30 spins with all-to-all anisotropic exchange: bounds from sums of squares

30 spins ½ in a fully symmetric state have ferromagnetic couplings along x and antiferromagnetic ones along y, in a field (0, 0, 150). On the 31 states of S = 15, with [S_x, S_y] = iS_z,
H = −S_x² + 2 S_y² − 150 S_z.
Bound the lowest eigenvalue E.

Bounds are rounded outwards (lower ones down, upper ones up). Gaps and percentages come from the printed numbers, unless stated otherwise.

A coherent state along the unit vector n has ⟨S_x²⟩ = 217.5 n_x² + 7.5, so ⟨H⟩ = −217.5 n_x² + 435 n_y² − 2250 n_z + 7.5. At n = (0, 0, 1), E ≤ −2242.50. At the unrounded minimum the curvatures of ⟨H⟩/S are 121.0 and 208.0, so harmonic fluctuations would lower its −2242.500 by (√208.0 − √121.0)²/4, to −2245.428 (uncertified). With m the projection on the unrounded best n, the states m = 14 and 13 lie 165 and 328 above m = 15, and |⟨15|H|13⟩| ≈ 31.3. Mixing m ≥ 13 gives E ≤ −2245.457, m ≥ 11 gives E ≤ −2245.527 and m ≥ 7 gives E ≤ −2245.529.

Berezin–Lieb. H is an integral over coherent-state projectors, which resolve the identity, of a function found by S_x → 16 n_x and S_x² → 16·16.5 n_x² − 8. So E is at least that function's minimum on the sphere. The function is −264 n_x² + 528 n_y² − 2400 n_z − 8. Adding 1201.2 (n² − 1) and completing squares, E ≥ −8 − 1201.2 − 1200²/1201.2 ≥ −2408.01.

Real squares. Adding 4.84 times the Casimir S_x² + S_y² + S_z² = 240 gives H + 1161.6 = 3.84 S_x² + 6.84 S_y² + 4.84 S_z² − 150 S_z. Completing each square, E ≥ −1161.6 − 75²/4.84 ≥ −2323.80. Equality would need the sharp values S_x = 0, S_y = 0 and S_z ≈ 15.5, against ΔS_x ΔS_y ≥ |⟨S_z⟩|/2 ≈ 7.75.

Complex squares are positive too, and bring in the commutators:
A = 3.836 S_x + 5.12 iS_y, A†A = 14.714896 S_x² + 26.2144 S_y² − 19.64032 S_z,
B = 4.836 S_z − 72.44, B†B = 23.386896 S_z² − 700.63968 S_z + 5247.5536.
With 4.836 times the Casimir,
H + 1160.64 = 3.836 S_x² + 6.836 S_y² + 4.836 S_z² − 150 S_z = A†A/3.836 + B†B/4.836 + r S_y² − 72.44²/4.836,
where r = 6.836 − 5.12²/3.836 ≈ 0.0022 > 0. So E ≥ −1160.64 − 72.44²/4.836 ≥ −2245.75.

Diagonalization gives E ≤ −2245.52924, which is about 3.03 below the best coherent state's −2242.500. Gaps are shares of that 3.03. The ground state's unrounded moments give ⟨A†A/3.836⟩ ≈ 0.013, ⟨B†B/4.836⟩ ≈ 0.19 and ⟨r S_y²⟩ ≈ 0.013. The harmonic estimate is too high by 3.3%. The best sums of squares of polynomials of degree d in the spin give these bounds, beside the (uncertified) moments of their dual solutions. Each row has its own certificate, which isn't printed, so d = 1 can beat the rounded squares above.
d | operators | E ≥ | gap | ⟨S_x²⟩ | ⟨S_y²⟩ | ⟨S_z²⟩ | ⟨S_z⟩ | time
1 | 4 | −2245.72964 | 6.6% | 10.00 | 5.61 | 224.39 | 14.98 | 10 ms
2 | 9 | −2245.52925 | 0.00033% | 9.82 | 5.72 | 224.47 | 14.98 | 60 ms
exact | – | −2245.52925 | – | 9.82 | 5.72 | 224.47 | 14.98 | –

For other spins, with the linear terms multiplied by S/15, the energy, that scale and each method's gap are below. The row S = 15 uses the figures above, and the others unrounded ones.
S | E ≤ | scale | Berezin–Lieb | real squares | d = 1 | d = 2
7/2 | −121.38 | 0.632 | 6066% | 2770% | 31% | ≤0.01%
15/2 | −560.21 | 1.47 | 5562% | 2634% | 14% | ≤0.01%
15 | −2245.52 | 3.03 | 5362% | 2583% | 6.6% | 0.00033%
30 | −8991.15 | 6.16 | 5268% | 2560% | 3.3% | ≤0.01%
60 | −35982.41 | 12.4 | 5222% | 2549% | 1.6% | ≤0.01%